Electron capture from hydrogen (n = 1) into K¹⁸⁺ (n = 11)

An electron in ℝ³ has H = −½Δ − 19/r_A − 1/r_B in atomic units, with A and B fixed R apart. In ξ = (r_A+r_B)/R and η = (r_B−r_A)/R, the level 11nσ of KH¹⁹⁺ has axial angular momentum m = 0, no node in ξ and 10 nodes in η, and 12oσ has one more in η (the names are those of the united atom). How close do their energies E come for 15 ≤ R ≤ 20?

Bounds are rounded outwards (lower ones down, upper ones up). Percentages and the tables' bounds on the gap come from the printed numbers.

A's n = 11 parabolic state with n₁ = 0, n₂ = 10 has E ≈ −1.492 − 1/R − 165/(19R²) − 80.44/R³, and B's n = 1 state with n₂ = 0 has E ≈ −1/2 − 19/R. To order 1/R these uncertified curves meet at 18/(120/121) = 18.2, and with all their terms at 17.4. Their combinations have 10 + 0 = 10 or 11 nodes in η.

With E = −2p²/R², 2r_Ar_B(H−E) is the sum of X = −∂(ξ²−1)∂ + p²(ξ²−1) − 20Rξ on ξ > 1 and Y = −∂(1−η²)∂ + p²(1−η²) − 18Rη on |η| < 1. Both levels use X's lowest eigenvalue α, with Y's eleventh or twelfth β. Those never coincide, so 11nσ and 12oσ can't cross. As α + β grows with p and vanishes at a level, the level is above a trial energy exactly when α + β > 0 there. On Laguerre and Legendre series, X and Y are diagonal plus a sum of squares. Dropping the squares beyond a cut gives exact floors under α and β, and zeroing the coefficients beyond it gives ceilings.
At R = 17.3 and p = 15.5, 11nσ has α ≤ −327 and β ≤ 326, so α + β ≤ −1, and 12oσ has α ≥ −327.6 and β ≥ 327.8, so α + β ≥ 0.2. In Y, 240.3(1−η²) − 311.4η crests at η = −0.65 with the value 341.2, 15.4 above 11nσ's β ≈ 325.8, so the electron has to tunnel from B to A.

At 17.3, cuts at N Laguerre and L Legendre terms give:
N | L | 11nσ | 12oσ | apart by at least | time
3 | 19 | [−6.46, −1.54] | [−4.45, −1.34] | overlap | 20 ms
3 | 21 | [−3.59, −1.60] | [−2.75, −1.44] | overlap | 20 ms
3 | 24 | [−1.96, −1.61] | [−1.66, −1.55] | overlap | 20 ms
3 | 27 | [−1.644, −1.620] | [−1.618, −1.597] | 0.002 | 20 ms
4 | 30 | [−1.6244, −1.6239] | [−1.6002, −1.5998] | 0.0237 | 30 ms
5 | 33 | [−1.6241, −1.6240] | [−1.6000, −1.5999] | 0.024 | 30 ms

From 15 to 20 the two trade places. The last column has each one's probability (uncertified) of being on B's side of the crest in Y's potential.
R | 11nσ | 12oσ | gap ≤ | on B
15 | [−1.79, −1.78] | [−1.65, −1.64] | 0.15 | 0.87, 0.13
16 | [−1.707, −1.706] | [−1.631, −1.630] | 0.077 | 0.84, 0.14
17 | [−1.639, −1.638] | [−1.611, −1.610] | 0.029 | 0.60, 0.38
17.3 | [−1.62404, −1.62403] | [−1.59992, −1.59991] | 0.0242 | 0.33, 0.64
17.7 | [−1.613, −1.612] | [−1.581, −1.580] | 0.033 | 0.08, 0.89
18.5 | [−1.600, −1.599] | [−1.535, −1.534] | 0.066 | 0.01, 0.97
20 | [−1.59, −1.58] | [−1.46, −1.45] | 0.14 | <0.01, 0.98

A table says nothing between its rows, but the product RE falls as R grows, by the virial theorem. So on a stretch [x, y] the gap is at least (y × 12oσ's floor at y − x × 11nσ's ceiling at x)/y. For instance,
on [18.8, 20], (18.8×1.59 − 20×1.46)/20 ≥ 0.0346;
on [18.12, 18.8], (18.12×1.604 − 18.8×1.519)/18.8 ≥ 0.0269;
on [17.76, 18.12], (17.76×1.611 − 18.12×1.557)/18.12 ≥ 0.0219;
on [17.4, 17.55], (17.4×1.62 − 17.55×1.589)/17.55 ≥ 0.0171;
on [17.27, 17.4], (17.27×1.6252 − 17.4×1.5956)/17.4 ≥ 0.0174;
on [17.14, 17.27], (17.14×1.6311 − 17.27×1.6012)/17.27 ≥ 0.0176;
on [16.08, 16.68], (16.08×1.7 − 16.68×1.618)/16.68 ≥ 0.0208;
on [15, 16.08], (15×1.786 − 16.08×1.629)/16.08 ≥ 0.0370.
11 stretches prove a gap of at least 0.0150, 22 stretches (0.7 s) prove 0.0220, and 48 stretches (1.5 s) prove 0.0237. So the least gap is in [0.0237, 0.0242], which fixes it to 2.1%; its top end is 4.8% of hydrogen's n = 1 binding energy.

The slopes of the two series differ by 18/R² − 17.4/R³ − 241/R⁴ = 0.0541 at R = 17.3. With that, Landau–Zener theory (no bound) gives even odds of capture in one passage at the radial speed π(0.0242)²/(2 ln 2 × 0.0541) = 0.025.